Quantum Max Cut on a triangulated polyhedron with 11 vertices

On 11 qubits, hᵢⱼ = (1 − SWAPᵢⱼ)/2 projects on a singlet. Bound the top eigenvalue λ of Σ hᵢⱼ over the 27 edges 1–2, 1–3, 1–4, 2–3, 2–4, 2–6, 2–7, 3–4, 3–5, 3–6, 4–5, 4–7, 5–6, 5–7, 5–8, 5–11, 6–7, 6–9, 6–11, 7–8, 7–9, 8–9, 8–10, 8–11, 9–10, 9–11, 10–11.

Bounds are rounded outwards (lower ones down, upper ones up). Percentages come from the printed bounds, and the share of λ that the matching achieves is rounded down.

Any state's score bounds λ from below. A maximum cut, {1,4,6,7,10,11} | {2,3,5,8,9}, misses 1–4, 2–3, 3–5, 4–7, 5–8, 6–7, 6–11, 8–9, 10–11, and scores 18/2 as a product state. Singlets on the matching 1–4, 2–7, 5–11, 6–9, 8–10 leave 1/4 on the other edges, and score 5 + 22/4 = 10.5.

From above, a star of d edges has Σh ≤ (d+1)/2, so the positive parts of 2⟨h⟩ − 1 form a fractional matching. Its dual, yᵢ + yⱼ ≥ 1 with y = 1/2 on every vertex, gives λ ≤ (27 + 5.5)/2 = 16.25.

Squares of Hermitian operators are nonnegative, and expand by h² = h and {hᵢⱼ, hᵢₖ} = (hᵢⱼ + hᵢₖ − hⱼₖ)/2. Images are under the 12 symmetries generated by (3 4)(6 7)(8 11), (2 3 4)(5 7 6)(8 9 11) and (1 10)(2 8)(3 11)(4 9)(5 6).
  (5 − 3(h₁,₂ + h₁,₃ + h₁,₄))² = 25 − 12(h₁,₂ + h₁,₃ + h₁,₄) − 4.5(h₂,₃ + h₂,₄ + h₃,₄), weight 11, 2 images
  (7 − 3(h₁,₂ + h₂,₃ + h₂,₄ + h₂,₆ + h₂,₇))² = 49 − 15(h₁,₂ + h₂,₃ + h₂,₄ + h₂,₆ + h₂,₇) − 4.5(h₁,₃ + h₁,₄ + h₁,₆ + h₁,₇ + h₃,₄ + h₃,₆ + h₃,₇ + h₄,₆ + h₄,₇ + h₆,₇), weight 5, 6 images
  (8 − 3(h₂,₆ + h₃,₆ + h₆,₉ + h₆,₁₁) − 2(h₅,₆ + h₆,₇))² ≤ 64 − 19.5(h₂,₆ + h₃,₆ + h₆,₉ + h₆,₁₁) − 14(h₅,₆ + h₆,₇) − 4.5(h₂,₃ + h₉,₁₁) − 3(h₂,₇ + h₃,₅ + h₅,₁₁ + h₇,₉) − 2h₅,₇ (non-edges dropped), weight 7, 3 images
The weighted sum is ≥ 0, with constant 2×11×25 + 6×5×49 + 3×7×64 = 3364. Dropping non-edges, each coefficient of −h should reach 255:
  1–2, 1–3, 1–4, 8–10, 9–10, 10–11: 11×12 + 5×15 + 2×5×4.5 = 252, short by 3 each
  2–3, 2–4, 3–4, 8–9, 8–11, 9–11: 11×4.5 + 2×5×15 + 5×4.5 + 7×4.5 = 253.5, short by 1.5 each
  12 edges like 2–6: 5×15 + 5×4.5 + 7×19.5 + 7×3 = 255
  5–6, 5–7, 6–7: 2×5×4.5 + 2×7×14 + 7×2 = 255
Since h ≤ 1, λ ≤ (3364 + 27)/255 < 13.2981.

Diagonalization certifies 11.9108 ≤ λ ≤ 11.9109. Measured from the lower end, the stars are 36% off and these squares 12%. At level k of a hierarchy, a semidefinite program finds the best sum of squares of degree-k polynomials in Paulis or swaps:
  Pauli level 1 (10 moments): λ ≤ 15.5601, 31% off
  swap level 1 (116 moments): λ ≤ 12.4417, 4.5% off
  Pauli level 2 (116 moments, 0.1 s): λ ≤ 12.3526, 3.7% off

Uncertified ⟨h⟩ at swap level 1 (in brackets, the top eigenstate), for one edge of each symmetry class: 0.55 (0.60) on 1–2, 0.33 (0.19) on 2–3, 0.52 (0.53) on 2–6, 0.30 (0.29) on 5–6. The relaxation puts 17.838 on the 55 pairs within {1…11}, where a total spin ≥ 1/2 allows (11 − 1)(11 + 3)/8 = 17.5. That constraint alone gives 12.2965, closing 27% of the gap.

Total spin 11/2 scores 0. For each lower total spin S, the top eigenvalue, and its bound from swap level 1 with ⟨hS²⟩ = S(S+1)⟨h⟩ imposed:
  S = 9/2, irrep [10,1], dimension 11 − 1 = 10: 4; bound 4.076
  S = 7/2, irrep [9,2], dimension 55 − 11 = 44: 7.126; bound 7.326
  S = 5/2, irrep [8,3], dimension 165 − 55 = 110: 9.548; bound 9.716
  S = 3/2, irrep [7,4], dimension 330 − 165 = 165: 11.042; bound 11.353
  S = 1/2, irrep [6,5], dimension 462 − 330 = 132: 11.911; bound 12.297
Only S = 1/2 has a bound reaching λ.

By the printed squares alone, the matching achieves 10.5/13.2981 ≥ 78.9% of λ.